Choosing moments to bound the energy of m-divinylbenzene in the Pariser–Parr–Pople model

The molecule is C₁₀H₁₀, with the SMILES C=Cc1cccc(C=C)c1. Its 10 carbons, numbered in that order, have one π orbital each, and the 10 bonds are 1–2–…–9, 3–10 and 7–10. The Hamiltonian is H = −Σ tᵢⱼhᵢⱼ + U Σ nᵢ↑nᵢ↓ + Σ Vᵢⱼ(nᵢ − 1)(nⱼ − 1), where hᵢⱼ = Σσ (c†ᵢσ cⱼσ + h.c.) hops along a bond. The hopping tᵢⱼ is 2.6 eV on 1–2 and 8–9, 2.2 eV on 2–3 and 7–8, and 2.4 eV on the other bonds, with U = 8 eV. The geometry is idealized as flat, with bonds of 1.4 Å, regular rings, radial bonds from the rings and 120° angles in the chains; 1–2–3–10 and 10–7–8–9 are trans. The last sum has each pair of atoms once. At r Å apart, Vᵢⱼ is the screened form U/(2√(1 + 0.6117r²)) rounded to 0.01 eV, which at the shortest distances gives 2.70 eV at 1.40 Å, 1.87 eV at 2.42 Å and 1.66 eV at 2.80 Å.

E₀ is the lowest energy of this finite lattice model with 10 π electrons. Which of 12 families of constraints raise a lower bound on it most cheaply?

Bounds are rounded outwards (lower ones down, upper ones up). Unless stated otherwise, gaps and percentages come from the printed numbers.

The Hückel levels are ±5.269, ±3.836, ±3.013, ±1.887 and ±1.627 eV, so 10 free electrons close a shell below a gap of 3.254 eV, at a total of −31.26 eV. With the interaction, the best determinant found, which breaks spin symmetry with |n↑ − n↓| up to 0.41, gives E₀ ≤ −17.752 eV, and a Lanczos vector of spin 0 over 63,504 determinants gives E₀ ≤ −20.040 eV. Their difference, 2.288 eV, serves as the correlation energy.

A ground state makes the matrix ⟨A†B⟩ positive semidefinite for A, B in any list of operators, and has ⟨A†(Σnᵢ − 10)⟩ = 0, so the least ⟨H⟩ under these conditions is a lower bound. The first list has 1, cᵢσ, nᵢ, nᵢ↑nᵢ↓, cᵢ↑cᵢ↓, the spins Sᵢ and their adjoints. Averaging over spin rotations, particle–hole conjugation and the symmetry (1↔9, 2↔8, 3↔7, 4↔6) leaves 119 unknown moments, and the bound is −31.263 eV, which up to rounding is no better than dropping the interaction. No state has the optimal moments found. They make atom 2 empty, single and double with probabilities p₀ = 0.000, p₁ = 1.000 and p₂ = 0.000, for which Cauchy–Schwarz limits √(⟨h₁₂⟩² + ⟨h₂₃⟩²) to √(8p₁)(√p₀ + √p₂) = 0.00, yet they have √(1.859² + 0.729²) = 2.00.

At atom 3 the equations of motion are
  [c₃↑, H] = −2.2c₂↑ − 2.4c₄↑ − 2.4c₁₀↑ + 8n₃↓c₃↑ + φc₃↑,
  [n₃↓c₃↑, H] = 8n₃↓c₃↑ + φn₃↓c₃↑ − 2.2(n₃↓c₂↑ − S⁻₃c₂↓ + c†₂↓c₃↑c₃↓) − 2.4(n₃↓c₄↑ − S⁻₃c₄↓ + c†₄↓c₃↑c₃↓) − 2.4(n₃↓c₁₀↑ − S⁻₃c₁₀↓ + c†₁₀↓c₃↑c₃↓),
where φ = 2.7(n₂ − 1) + 2.7(n₄ − 1) + 2.7(n₁₀ − 1) + 1.87(n₁ − 1) + … is the potential of the other atoms.
They suggest some of these 12 candidates, each taken together with adjoints, spin-rotated images and i ↔ j:
- Hubbard operators: nᵢ↓cᵢ↑ on the 10 atoms
- hops: Σσ c†ᵢσ cⱼσ on the 10 bonds
- singlet pairs: cᵢ↑cⱼ↓ − cᵢ↓cⱼ↑ on the 10 bonds
- spin-dressed electrons: Sᶻᵢcⱼ↑ + S⁻ᵢcⱼ↓ on the 10 bonds
- charge-dressed electrons: nᵢcⱼ↑ on the 10 bonds
- pair-dressed holes: c†ⱼ↓cᵢ↑cᵢ↓ on the 10 bonds
- electron triples: cᵢ↑cᵢ↓cⱼ↑ on the 10 bonds
- assisted hops: Σσ (nᵢ,−σ − ½)c†ᵢσ cⱼσ on the 10 bonds
- distant pair dressings: c†ₖ↓cᵢ↑cᵢ↓ on the 12 pairs i, k two bonds apart
- distant pairs: cᵢσ cₖσ′ on the 12 pairs i, k two bonds apart
- three-site operators: the spin-½ parts of c†cc, one factor per atom, on the 12 connected triples
- three-site density matrices: ρ ⪰ 0 on the 12 connected triples

Each round tries every candidate left. The table gives the share of the remaining gap that it closes, and in brackets the moments that it adds. Of those that close at least 2% and a third of the round's largest share, the best per added moment is kept. A row ends when its family is kept. We stop after six rounds. Figures for sets whose bounds aren't printed use unrounded values.

candidate | round 1 | round 2 | round 3 | round 4 | round 5 | round 6
Hubbard operators | 83% (33)
hops | 51% (90) | 20% (90) | 7% (90) | 21% (83)
singlet pairs | 52% (25) | 0% (25) | 0% (25) | 0% (18) | 11% (18) | <0.1% (18)
spin-dressed electrons | 0% (85) | 23% (120) | 36% (186)
charge-dressed electrons | 61% (85) | 48% (120)
pair-dressed holes | 52% (75) | 5% (115) | 24% (186) | 26% (252) | 38% (245) | 19% (221)
electron triples | 0% (57) | 4% (52) | 1% (45) | 0% (45) | 0% (45) | <0.1% (33)
assisted hops | 47% (263) | 1% (258) | 0.2% (234) | <0.1% (227) | 13% (220) | 13% (194)
distant pair dressings | 0% (121) | 11% (169) | 7% (263) | 9% (331) | 11% (331) | 16% (307)
distant pairs | 0% (134) | 0% (122) | 0% (122) | 1% (122) | 6% (106) | 0% (106)
three-site operators | 0% (559) | 10% (679) | 30% (923) | 39% (1125) | 55% (1078) | 43% (1066)
three-site density matrices | 76% (231) | 37% (214) | 13% (183) | 14% (152) | 33% (133)

round | added | moments | largest block | seconds for the kept set | E₀ ≥ | gap/correlation energy
1 | Hubbard operators | 152 | 12 | 0.1 | −21.894 | 81%
2 | charge-dressed electrons | 272 | 22 | 0.2 | −21.007 | 42%
3 | spin-dressed electrons | 458 | 32 | 0.4 | −20.662 | 27%
4 | hops | 541 | 32 | 0.5 | −20.530 | 21%
5 | three-site density matrices | 674 | 32 | 1.1 | −20.369 | 14%
6 | pair-dressed holes | 895 | 42 | 2.0 | −20.308 | 12%

The spin-dressed electrons work together with the Hubbard operators: they raise the bound by under 0.001 eV in round 1, but by 0.433 eV in round 2. Once the Hubbard operators are in, the gain from three-site density matrices falls from 8.502 eV to 0.688 eV. Leaving one family out of the final set multiplies its gap by 1.90 (Hubbard operators), 1.40 (charge-dressed electrons), 1.71 (spin-dressed electrons), 1.56 (hops), 1.13 (three-site density matrices) and 1.23 (pair-dressed holes).

Here are some uncertified moments of the optima found, beside the symmetry-averaged trial state's. Spin correlations are left out where the energy needn't fix them yet.

moment | round 1 | round 2 | round 6 | trial state
⟨n₁↑n₁↓⟩ | 0.123 | 0.126 | 0.139 | 0.139
⟨n₂↑n₂↓⟩ | 0.151 | 0.153 | 0.155 | 0.154
⟨n₃↑n₃↓⟩ | 0.170 | 0.168 | 0.177 | 0.183
⟨n₄↑n₄↓⟩ | 0.150 | 0.146 | 0.163 | 0.171
⟨n₅↑n₅↓⟩ | 0.156 | 0.155 | 0.165 | 0.172
⟨n₁₀↑n₁₀↓⟩ | 0.141 | 0.149 | 0.161 | 0.171
⟨h₁₂⟩ | 1.628 | 1.637 | 1.680 | 1.696
⟨h₂₃⟩ | 0.787 | 0.737 | 0.655 | 0.624
⟨h₃₄⟩ | 1.141 | 1.131 | 1.168 | 1.175
⟨h₃,₁₀⟩ | 1.156 | 1.164 | 1.183 | 1.192
⟨h₄₅⟩ | 1.251 | 1.235 | 1.238 | 1.246
⟨S₁·S₂⟩ | – | – | −0.481 | −0.489
⟨S₂·S₃⟩ | – | – | −0.076 | −0.065
⟨S₃·S₄⟩ | – | – | −0.236 | −0.224
⟨S₃·S₁₀⟩ | – | – | −0.243 | −0.231
⟨S₄·S₅⟩ | – | – | −0.270 | −0.255

With the multipliers checked in interval arithmetic, the families kept give −20.308 ≤ E₀ ≤ −20.040 eV.